Barta bounds for the 4dπ level of LiH³⁺ at R = 5

An electron in ℝ³ has H = −½Δ − 3/r_A − 1/r_B in atomic units, with A and B fixed 5 apart. With ξ = (r_A+r_B)/5 and η = (r_B−r_A)/5, 4dπ is ρe^(iφ)f(ξ)g(η), in cylindrical ρ and φ, where f has one node and g has one node. We enclose its energy E without any integral.

Bounds are rounded outwards (lower ones down, upper ones up). Gaps come from the printed bounds.

For E = −(2/25)p², 2r_Ar_B(H−E) acts on fg as the sum of
X = −(ξ²−1)∂² − 4ξ∂ + p²(ξ²−1) − 20ξ and Y = −(1−η²)∂² + 4η∂ + p²(1−η²) − 10η.
X's second eigenvalue α and Y's second β grow with p and cancel at 4dπ, so α + β ≥ 0 at some p proves E ≥ −(2/25)p². Barta's inequality, applied between the nodes, keeps them within the ranges of Xf/f and Yg/g for trial functions with the right numbers of nodes. These ratios have poles unless Xf and Yg vanish at the nodes.

From below, take p = 2.38, t = (ξ−1)/(ξ+1) in [0,1), and f = (ξ+1)^(2.21) e^(−2.38ξ)h(t). Then Xf/f has the term (4.76×4.21 − 20)ξ ≥ 0.0396, and the rest is −14.940 − 7.094t − [t(1−t)²h″ + (2 − 7.1t − 4.42t²)h′]/h. Put h = (t−0.251)exp(∫v dt) with v ≈ 0.215, which makes Xf vanish at 0.251. That makes the rest
−7.402 − 0.441t + 0.613t² − 0.046t³,
whose turning and end values are −7.402 at t = 0, −7.483 at 0.38 and −7.276 at 1. Adding the ξ term's 0.0396, α ≥ −7.45.
Put g = (η−0.61)exp(∫v dη) with v = ℓ + (η−0.61)(0.46), where ℓ ≈ 1.943 has the least degree that makes Yg vanish at 0.61. Then Yg/g = 5.664 − 10η − 5.664η² − (1−η²)(3.224 + 1.529η + 0.212η²) + 4η(1.662 + 0.46η) − (−5.450 − 3.886η − 0.92η²), the last bracket coming from differentiating the factor (η−0.61). That is
7.891 − 0.994η + 0.108η² + 1.529η³ + 0.212η⁴,
whose turning and end values are 7.675 at η = −1, 8.238 at −0.52, 7.613 at 0.43 and 8.746 at 1. So β ≥ 7.61, α + β ≥ 0.16, and E ≥ −(2/25)(2.38)² ≥ −0.454. Here and below, coefficients are shown rounded, but each step and value uses the exact ones.

From above, take p = 2.33, and f = (ξ+1)^(2.29) e^(−2.33ξ)h(t). Then Xf/f has the term (4.66×4.29 − 20)ξ ≤ −0.0086, and the rest is −15.2514 − 7.5341t − [t(1−t)²h″ + (2 − 6.74t − 4.58t²)h′]/h. Put h = (t−0.26)exp(∫v dt) with v ≈ 0.2178, which makes Xf vanish at 0.26. That makes the rest
−7.9946 − 0.7760t + 0.6567t² − 0.0474t³,
whose turning and end values are −7.9946 at t = 0, −8.2347 at 0.63 and −8.1614 at 1. Adding the ξ term's −0.0086, α ≤ −8.003.
Put g = (η−0.6)exp(∫v dη) with v = ℓ + (η−0.6)(0.2), where ℓ = 1.875 has the least degree that makes Yg vanish at 0.6. Then Yg/g = 5.4289 − 10η − 5.4289η² − (1−η²)(3.2800 + 0.702η + 0.04η²) + 4η(1.755 + 0.2η) − (−5.85 − 3.75η − 0.4η²)
= 7.9989 + 0.068η − 0.9889η² + 0.702η³ + 0.04η⁴,
whose turning and end values are 6.2800 at η = −1, 8.0001 at 0.04, 7.7942 at 0.85 and 7.8200 at 1. So β ≤ 8.001, α + β ≤ −0.002, and E ≤ −(2/25)(2.33)² ≤ −0.4343.

At p = 2.38, α's floor −7.45 becomes −10.56 with the node 0.251 at 0.241 and −8.32 with the node 0.251 at 0.261. At p = 2.38, β's floor 7.61 becomes 6.40 with the node 0.61 at 0.56, 6.10 with the node 0.61 at 0.66 and 4.71 without the coefficient 0.46. Without (ξ+1)^(2.21), Xf/f would fall like −10.48ξ and give no bound.

Tuning p, the nodes and the polynomials in the two exponents, of the listed degrees in t and η, gives these bounds on E. It starts from a fit to the finite-difference results below. The slack is how far the floors lie under α and β at the true p.
degrees | lower | upper | gap/(−E) | slack under α, β | time
1, 1 | −0.493 | −0.428 | 15% | 0.02, 2 | 0.2 s
1, 2 | −0.449 | −0.436 | 3.0% | 0.02, 0.4 | 0.1 s
2, 3 | −0.4413 | −0.4399 | 0.32% | 0.003, 0.04 | 0.1 s
2, 4 | −0.44049 | −0.44031 | 0.041% | 0.003, 0.002 | 0.1 s
3, 5 | −0.440392 | −0.440362 | 0.0068% | 2×10⁻⁵, 0.0003 | 0.2 s
4, 7 | −0.4403850 | −0.4403833 | 0.00039% | 3×10⁻⁶, 3×10⁻⁵ | 0.2 s
5, 9 | −0.440384390 | −0.440384328 | 1.4×10⁻⁵% | <10⁻⁶, 2×10⁻⁶ | 0.2 s

Finite differences, uncertified, give E ≈ −0.440384 and α = −β ≈ −7.899, with f vanishing at t ≈ 0.258 and g vanishing at η ≈ 0.602.